3-state Potts model on the zincblende lattice, with J₁, J₂ and J₂′

The infinite zincblende lattice has sites (0,0,0) of type A and (1,1,1) of type B, repeated with periods (2,2,0), (2,0,2) and (0,2,2), with metric R² = x² + y² + z². Each site has one of 3 colours s, and H = Σ J δ(sᵢ, sⱼ), counting each pair once, with couplings labelled by symmetry class.

class | R² | example | pairs per site
1 | 3 | (0,0,0) to (1,1,1), A–B | 2
2 | 8 | (0,0,0) to (2,2,0), A–A | 3
2′ | 8 | (−1,−1,1) to (1,1,1), B–B | 3

Bound the ground-state energy per site, E₀, for (J₁, J₂, J₂′) = (−4, 2, 1), (4, 2, 1) and (4, 3, 3).

With spatial averages P = ⟨δ(sᵢ, sⱼ)⟩, the energy per site is E = 2J₁P₁ + 3J₂P₂ + 3J₂′P₂′. An inequality that holds in every state of a small cluster can be averaged over all the cluster's symmetry images. That makes it a linear constraint on these moments in any configuration, periodic or not. Below, a, b, c, … are the values on a cluster's sites, in order, and brackets give the classes of their pairs. Each step adds a constraint that the last optimum violates, and minimizes E again. The steps were picked from a wider search, with the final certificate known.

For (−4, 2, 1), E = −8P₁ + 6P₂ + 3P₂′. Term by term, E ≥ −8 at the moments (P₁, P₂, P₂′) = (1, 0, 0).
On the triangle a (0,0,0), b (2,2,0), c (1,1,1) [ac, bc in class 1; ab in 2], weights 1, 1, −1 give ⟨Σ N²⟩ = 3 − 4P₁ + 2P₂ ≥ 1, or L₁ = 1 − 2P₁ + P₂ ≥ 0. Here N is the total weight of the sites of one colour, and 3 integers with a given sum have the least Σ N² when as equal as possible. It was −1 at the last optimum; now linear programming gives E ≥ −4 at (1/2, 0, 0).
On the tetrahedron a (0,0,0), b (2,2,0), c (1,1,1), d (2,0,2) [ac, bc, cd in 1; ab, ad, bd in 2], weights 1, 1, −1, 1 give ⟨Σ N²⟩ = 4 − 6P₁ + 6P₂ ≥ 1+1, or L₂ = 1 − 3P₁ + 3P₂ ≥ 0. It was −1/2; now E ≥ −10/3 at (2/3, 1/3, 0).
On the tetrahedron a (−1,1,−1), b (0,0,0), c (−1,−1,1), d (1,1,1) [ab, bc, bd in 1; ac, ad, cd in 2′], weights 1, −1, 1, 1 give ⟨Σ N²⟩ = 4 − 6P₁ + 6P₂′ ≥ 1+1, or L₃ = 1 − 3P₁ + 3P₂′ ≥ 0. It was −1; now E ≥ −8/3 at (1/3, 0, 0).
On the regular tetrahedron a (0,0,0), b (−2,2,0), c (−2,0,2), d (0,2,2) [all pairs in class 2], unit weights give ⟨Σ N²⟩ = 4 + 12P₂ ≥ 4+1+1, or L₄ = −1 + 6P₂ ≥ 0. It was −1; now E ≥ −5/2 at (1/2, 1/6, 1/6).
The certificate is E + 5/2 = (5/3)L₂ + L₃ + (1/6)L₄, in which no term is negative. From above, a search of periodic cells suggests colour 1 where x − z ≡ 0 mod 3; colour 2 for 2; otherwise colour 3 (6-site cell). Per cell 6 of 12, 3 of 18 and 3 of 18 pairs are alike, which matches the optimum, so E₀ = −5/2.
Relative to the ordering energy (a uniformly random configuration’s energy minus this one’s), 1/3 + 5/2 = 17/6, the gap went 194%, 53%, 29%, 5.9%, 0, and dropping one constraint reopens it to 15% (L₂), 29% (L₃) or 5.9% (L₄). For general couplings the multipliers are (−2J₁ − 3J₂′)/3 on L₂, J₂′ on L₃ and (2J₁ + 3J₂ + 3J₂′)/6 on L₄. Varying J₂′ alone, the proof holds for 2/3 ≤ J₂′ ≤ 8/3.

For (4, 2, 1), E = 8P₁ + 6P₂ + 3P₂′. With L₁ to L₄, E ≥ 1 at (0, 1/6, 0).
On the sites of L₂, unit weights give ⟨Σ N²⟩ = 4 + 6P₁ + 6P₂ ≥ 4+1+1, or L₅ = −1 + 3P₁ + 3P₂ ≥ 0. It was −1/2; now E ≥ 2 at (0, 1/3, 0).
On the sites of L₃, unit weights give ⟨Σ N²⟩ = 4 + 6P₁ + 6P₂′ ≥ 4+1+1, or L₆ = −1 + 3P₁ + 3P₂′ ≥ 0. It was −1; now E ≥ 17/6 at (1/6, 1/6, 1/6).
On the centred tetrahedron a (1,−1,−1), b (−1,1,−1), c (0,0,0), d (−1,−1,1), e (1,1,1) [ac, bc, cd, ce in 1; ab, ad, ae, bd, be, de in 2′], unit weights give ⟨Σ N²⟩ = 5 + 8P₁ + 12P₂′ ≥ 4+4+1, or L₇ = −1 + 2P₁ + 3P₂′ ≥ 0. It was −1/6; now E ≥ 3 at (0, 1/3, 1/3).
The certificate is E − 3 = 2L₅ + L₇. Take colour 1 where z ≡ 0 mod 3; colour 2 for 2; otherwise colour 3 (6-site cell). Per cell 0 of 12, 6 of 18 and 6 of 18 pairs are alike, which matches the optimum, so E₀ = 3.
Relative to the ordering energy, 17/3 − 3 = 8/3, the gap went 75%, 38%, 6.3%, 0, and dropping one constraint reopens it to 38% (L₅) or 6.3% (L₇). The simpler choice of colour 1 where y ≡ 0 mod 4; colour 2 for 2; otherwise colour 3 (4-site cell) has moments (0, 1/3, 1), so the certificate's nonzero term is L₇ = 2, and it lies 2 above the lower bound.

For (4, 3, 3), E = 8P₁ + 9P₂ + 9P₂′. With L₁ to L₇, E ≥ 29/6 at (1/6, 1/6, 2/9).
On the centred tetrahedron a (0,0,0), b (2,2,0), c (1,1,1), d (2,0,2), e (0,2,2) [ac, bc, cd, ce in 1; ab, ad, ae, bd, be, de in 2], unit weights give ⟨Σ N²⟩ = 5 + 8P₁ + 12P₂ ≥ 4+4+1, or L₈ = −1 + 2P₁ + 3P₂ ≥ 0. It was −1/6; now E ≥ 5 at (1/4, 1/6, 1/6).
The certificate is E − 5 = L₄ + 3L₇ + L₈. Take colour 1 where 2x + z ≡ 0, 5 mod 6; colour 2 for 3, 4; otherwise colour 3 (6-site cell). Per cell 3 of 12, 3 of 18 and 3 of 18 pairs are alike, which matches the optimum, so E₀ = 5.
Relative to the ordering energy, 26/3 − 5 = 11/3, the gap went 4.5%, 0, and dropping one constraint reopens it to 16% (L₄), 23% (L₇) or 4.5% (L₈). For general couplings the multipliers are (J₂ + J₂′ − J₁)/2 on L₄, J₂′ on L₇ and J₁ − J₂′ on L₈. Varying J₂ alone, the proof holds for J₂ ≥ 1. Below 1 the structure is beaten by colour 1 where z ≡ 0 mod 3; colour 2 for 2; otherwise colour 3 (6-site cell), with moments (0, 1/3, 1/3).

The searches whose results were kept took 0.5 s.